Two-dimensional H₂⁺ at a bond length of 3, odd in x: a lower bound from the local energy, built term by term

An electron moves in the xz plane around two fixed nuclei on the z axis: A, of charge 1, at z = −1.5, and B, of charge 1, at z = 1.5. Its distances are a from A and b from B. E is the lowest level that is odd in x. In atomic units, without the constant Coulomb energy between A and B,
  H = −∇²/2 + V, with V = −1/a − 1/b.
A large variational calculation gives E ≈ −0.565205 (computed), and the continuum for this symmetry starts at 0. The task is to prove a lower bound without a basis set.

Use the elliptic coordinates λ = (a + b)/3 and μ = (a − b)/3, and let p = λ² − μ², so that λ ≥ 1, −1 ≤ μ ≤ 1 and V = −4λ/(3p). The lowest state is unique and has no nodes beyond those that its symmetry forces, so it is χ times a function of λ and μ that is even in μ, where χ = x. As ∇²χ = 0, ∇²(χf) = χΔf, where Δf = ∇²f + 2∇χ·∇f/χ. Then
  |∇λ|² = 4(λ² − 1)/(9p), |∇μ|² = 4(1 − μ²)/(9p), ∇λ·∇μ = 0, Δλ = 4λ/(3p), Δμ = −4μ/(3p).

The local energy of φ = χ exp(−S) is
  W = Hφ/φ = V + ΔS/2 − |∇S|²/2.
For any state ψ of this form, integration by parts gives ⟨ψ|H − W|ψ⟩ = ∫|∇ψ − ψ∇φ/φ|²/2 ≥ 0, so E ≥ inf W (Barta's inequality). Here S must be finite inside the region. It may have cusps, but no kink across a line, which would add a delta function to W. W is concave in the coefficients of S, so optimizing them is a convex problem with one constraint for each configuration, and only a few constraints are active. Adding a multiple of f to S changes W at the rate Δf/2 − ∇S·∇f. It can raise the best bound by at most its coefficient times the sum of these rates, weighted by the active constraints' Lagrange multipliers. Limits are for ε → 0⁺. Where W diverges, the constraint is that its leading coefficient is not negative, and the rates are those of that coefficient. The rates use the printed coefficients. Multipliers and optimized values are only computed. The multipliers add up to 1, apart from those where W diverges, and negligible ones are left out. “Proved” means that W ≥ the bound, with its denominators cleared, was verified rigorously for all configurations by Bernstein subdivision. Proved bounds are rounded down, and the gaps and their percentages come from the bounds and E as printed.

Start with S = αλ, for which
  W = −2α²(λ² − 1)/(9p) + 2(α − 2)λ/(3p).
With α = 2, E ≥ −0.89 is proved, which leaves a gap of 0.32 to the computed E.
At the optimum, the active constraints are:
  (1) λ = 3, μ = 1 (on the axis, 3.0 from B): W = −2α²/9 + α/4 − 1/2, multiplier 1
  (2) λ = 1 + ε, μ = 1 (at B): εW → α/3 − 2/3, multiplier 1.9

Each new term comes from a scan of simple ones, with constants sized from the variational wave function. Every candidate in turn is added, with all the coefficients roughly optimized, and one is picked by how much of the gap it closes, with a penalty for a long Δf. The other candidates shown are sampled afterwards, favouring those that gain, but leaving out any that beat it or nearly tie. Pairs of the candidates shown are tried too, though some may be skipped. A pair is kept only if it looks clearly better than those tried that include the term picked and have no tiny coefficient. The search also tries dropping a term that it added earlier, or changing any constant in it. These tries are reported only when they are adopted.

Round 1. About 30 candidates are tried for a term βf, including these:
  f = μ²/(2 + λ), Δf = (8(1 − 4μ²)/(2 + λ) − 12λμ²/(2 + λ)² + 8μ²(λ² − 1)/(2 + λ)³)/(9p).
  f = ln(2 + λ), Δf = (12λ/(2 + λ) − 4(λ² − 1)/(2 + λ)²)/(9p).
  f = μ², Δf = 8(1 − 4μ²)/(9p).
  f = μ²/λ, Δf = 4(2/λ − 2μ²/λ³ − 9μ²/λ)/(9p).
With all the coefficients optimized again:
  f | rates at (1), (2) | weighted sum | best β | bound
  μ²/(2 + λ) | −0.0042, −0.26 | −0.50 | −1.3 | −0.59
  ln(2 + λ) | −0.14, 0.11 | 0.069 | no gain (meaning under about 1% of what is left to gain)
  μ² | −0.17, −0.67 | −1.4 | −0.35 | −0.58
  μ²/λ | 0.032, −1 | −1.9 | −0.54 | −0.64
Keep μ², so that S = αλ + βμ².
With β = −0.35 and α = 1.45, E ≥ −0.5786 is proved, which leaves a gap of 0.013.
At the optimum, the active constraint is:
  (1) λ = 1.64, μ = 0.57 (1.6 from B): multiplier 1

Round 2. About 25 candidates are tried for a term γf, including these:
  f = ln(0.5 + λ), Δf = (12λ/(0.5 + λ) − 4(λ² − 1)/(0.5 + λ)²)/(9p).
  f = μ²/λ.
  f = λ/(2 + λ), Δf = (12λ/(2 + λ) + 4(2 − 5λ²)/(2 + λ)² + 8(λ³ − λ)/(2 + λ)³)/(9p).
  f = μ²/(1 + μ²), Δf = −8(7μ² − 1)/(9(1 + μ²)³(λ² − μ²)).
  f = 1/λ, Δf = −4(2/λ³ + 1/λ)/(9p).
With all the coefficients optimized again:
  f | rate at (1) | best γ | bound
  ln(0.5 + λ) | −0.034 | −0.28 | −0.5690
  μ²/λ | 0.024 | 0.077 | −0.5768
  λ/(2 + λ) | −0.013 | −0.76 | −0.5686
  μ²/(1 + μ²) | −0.070 | −0.039 | −0.5761
  1/λ | 0.071 | 0.094 | −0.5722
Keep λ/(2 + λ), so that S = αλ + βμ² + γλ/(2 + λ).
With γ = −0.76, β = −0.34 and α = 1.56, E ≥ −0.5687 is proved, which leaves a gap of 0.0035.
At the optimum, the active constraints are:
  (1) λ = 2.21, μ = 0.57 (2.5 from B): multiplier 0.61
  (2) λ = 1.26, μ = 0.57 (1.0 from B): multiplier 0.39

Round 3. About 19 candidates are tried for a term δf, including these:
  f = 1/λ², Δf = −8/(3λ⁴p).
  f = λμ², Δf = 4λ(2 − 5μ²)/(9p).
  f = ln(1 + λ² − μ²), Δf = (16(λ² − μ² − λ⁴ + μ⁴)/(1 + λ² − μ²)² − 16(1 − 2λ² − 2μ²)/(1 + λ² − μ²))/(9p).
  f = ln(2 + μ) + ln(2 − μ), Δf = (−12μ/(2 + μ) − 4(1 − μ²)/(2 + μ)² + 12μ/(2 − μ) − 4(1 − μ²)/(2 − μ)²)/(9p).
  f = μ²/(1 + μ²).
  f = 1/λ.
  f = ln(0.5 + λ + μ) + ln(0.5 + λ − μ), Δf = (12(λ − μ)/(0.5 + λ + μ) + 4(μ² − λ²)/(0.5 + λ + μ)² + 12(λ + μ)/(0.5 + λ − μ) + 4(μ² − λ²)/(0.5 + λ − μ)²)/(9p).
With all the coefficients optimized again:
  f | rates at (1), (2) | weighted sum | best δ | bound
  1/λ² | 0.0912, −0.126 | 0.0065 | no gain
  λμ² | −0.0766, 0.120 | 0.000074 | no gain
  ln(1 + λ² − μ²) | −0.24, 0.35 | −0.0099 | −0.034 | −0.5684
  ln(2 + μ) + ln(2 − μ) | −0.0031, −0.011 | −0.0062 | −0.43 | −0.5660
  μ²/(1 + μ²) | −0.037, −0.13 | −0.073 | −0.038 | −0.5662
  1/λ | 0.0832, −0.131 | −0.00034 | no gain
  ln(0.5 + λ + μ) + ln(0.5 + λ − μ) | −0.24, 0.36 | −0.006 | −0.0071 | −0.5685
Keep ln(2 + μ) + ln(2 − μ), so that S = αλ + βμ² + γλ/(2 + λ) + δ(ln(2 + μ) + ln(2 − μ)).
With δ = −0.43, γ = −0.77, β = −0.4514 and α = 1.5556, E ≥ −0.56601 is proved, which leaves a gap of 0.00081.
At the optimum, the active constraints are:
  (1) λ = 2.22, μ = 0.47 (2.6 from B): multiplier 0.62
  (2) λ = 1.26, μ = 0.47 (1.2 from B): multiplier 0.35
  (3) λ = 1.26, μ = 1 (on the axis, 0.39 from B): multiplier 0.03
Constraint (3) lies on μ = 1, where
  W = 2γλ/(3(2 + λ)(λ² − 1)) − 4γ/(9(2 + λ)²) − 2γλ²/(3(2 + λ)²(λ² − 1)) + 4γλ/(9(2 + λ)³) + 4(δ − 3β)/(9(λ² − 1)) + 2(α − 2)λ/(3(λ² − 1)) − 2(α + γ/(2 + λ) − γλ/(2 + λ)²)²/9.

Round 4. About 17 candidates are tried for a term ηf, including these:
  f = λμ².
  f = ln(0.5 + λ + μ) + ln(0.5 + λ − μ).
  f = μ²/(1 + μ²).
With all the coefficients optimized again:
  f | rates at (1), (2), (3) | weighted sum | best η | bound
  λμ² | 0.022, 0.22, −2.1 | 0.028 | no gain
  ln(0.5 + λ + μ) + ln(0.5 + λ − μ) | −0.23, 0.29, 2.0 | 0.019 | no gain
  μ²/(1 + μ²) | −0.014, −0.047, −0.57 | −0.042 | −0.016 | −0.56545
Keep μ²/(1 + μ²), so that S = αλ + βμ² + γλ/(2 + λ) + δ(ln(2 + μ) + ln(2 − μ)) + ημ²/(1 + μ²).
With η = −0.016, δ = −0.307, γ = −0.77, β = −0.407 and α = 1.55446, E ≥ −0.56546 is proved, which leaves a gap of 0.00026.
At the optimum, the active constraints are:
  (1) λ = 2.22, μ = 0.61 (2.4 from B): multiplier 0.598
  (2) λ = 1.26, μ = 0 (in the midplane): multiplier 0.23
  (3) λ = 1.26, μ = 0.61 (0.98 from B): multiplier 0.15
  (4) λ = 1.26, μ = 1 (on the axis, 0.39 from B): multiplier 0.02
  (5) λ = 2.2, μ = 0 (in the midplane): multiplier 0.002
Constraint (2) lies on μ = 0, where
  W = (4β − δ + 4η)/(9λ²) + 2(α − 2)/(3λ) + 2γ/(3λ(2 + λ)) − 4γ(λ² − 1)/(9λ²(2 + λ)²) − 2γ/(3(2 + λ)²) + 4γ(λ² − 1)/(9λ(2 + λ)³) − 2(α + γ/(2 + λ) − γλ/(2 + λ)²)²(λ² − 1)/(9λ²).

Round 5. About 16 candidates are tried for a term ζf, including these:
  f = μ²/(5 + λ), Δf = (8(1 − 4μ²)/(5 + λ) − 12λμ²/(5 + λ)² + 8μ²(λ² − 1)/(5 + λ)³)/(9p).
  f = λμ².
  f = μ²/(0.3 + μ²), Δf = −80(14μ² − 1)/((3 + 10μ²)³(λ² − μ²)).
  f = 1/λ.
With all the coefficients optimized again:
  f | rates at (1), (2), (3), (4), (5) | weighted sum | best ζ | bound
  μ²/(5 + λ) | −0.000345, 0.0447, −0.0138, −0.381, 0.0128 | 0.00041 | no gain
  λμ² | −0.127, 0.353, 0.0619, −2.06, 0.202 | −0.026 | no gain
  μ²/(0.3 + μ²) | −0.10, 0.93, −0.38, −0.40, 0.31 | 0.090 | 0.0015 | −0.565358
  1/λ | 0.0833, −0.105, −0.137, −0.284, 0.0774 | −0.00041 | no gain
Keep μ²/(0.3 + μ²), so that S = αλ + βμ² + γλ/(2 + λ) + δ(ln(2 + μ) + ln(2 − μ)) + ημ²/(1 + μ²) + ζμ²/(0.3 + μ²).
With ζ = 0.0015, η = −0.026, δ = −0.262, γ = −0.772, β = −0.3899 and α = 1.5546, E ≥ −0.565365 is proved, which leaves a gap of 0.00016.

So far, S = 1.5546λ − 0.3899μ² − 0.772λ/(2 + λ) − 0.262(ln(2 + μ) + ln(2 − μ)) − 0.026μ²/(1 + μ²) + 0.0015μ²/(0.3 + μ²)
gives E ≥ −0.565365. The gap is 0.049% of the first one, and 0.028% of the binding energy. Optimized, all the terms give −0.565358, and leaving out one that was added earlier would give:
  without μ²: −0.56716
  without λ/(2 + λ): −0.5753
  without ln(2 + μ) + ln(2 − μ): −0.56574
  without μ²/(1 + μ²): −0.56566

The search went further. Those steps are left out, as each gained little or was not proved, but they did lead to a better bound. The best one proved is E ≥ −0.565338, which leaves a gap of 0.00013, and comes from
  S = 1.55469λ − 0.3847μ² − 0.773λ/(2 + λ) − 0.249(ln(2 + μ) + ln(2 − μ)) − 0.0305μ²/(1 + μ²) + 0.0028μ²/(0.3 + μ²) − 0.0002μ²/(0.1 + μ²).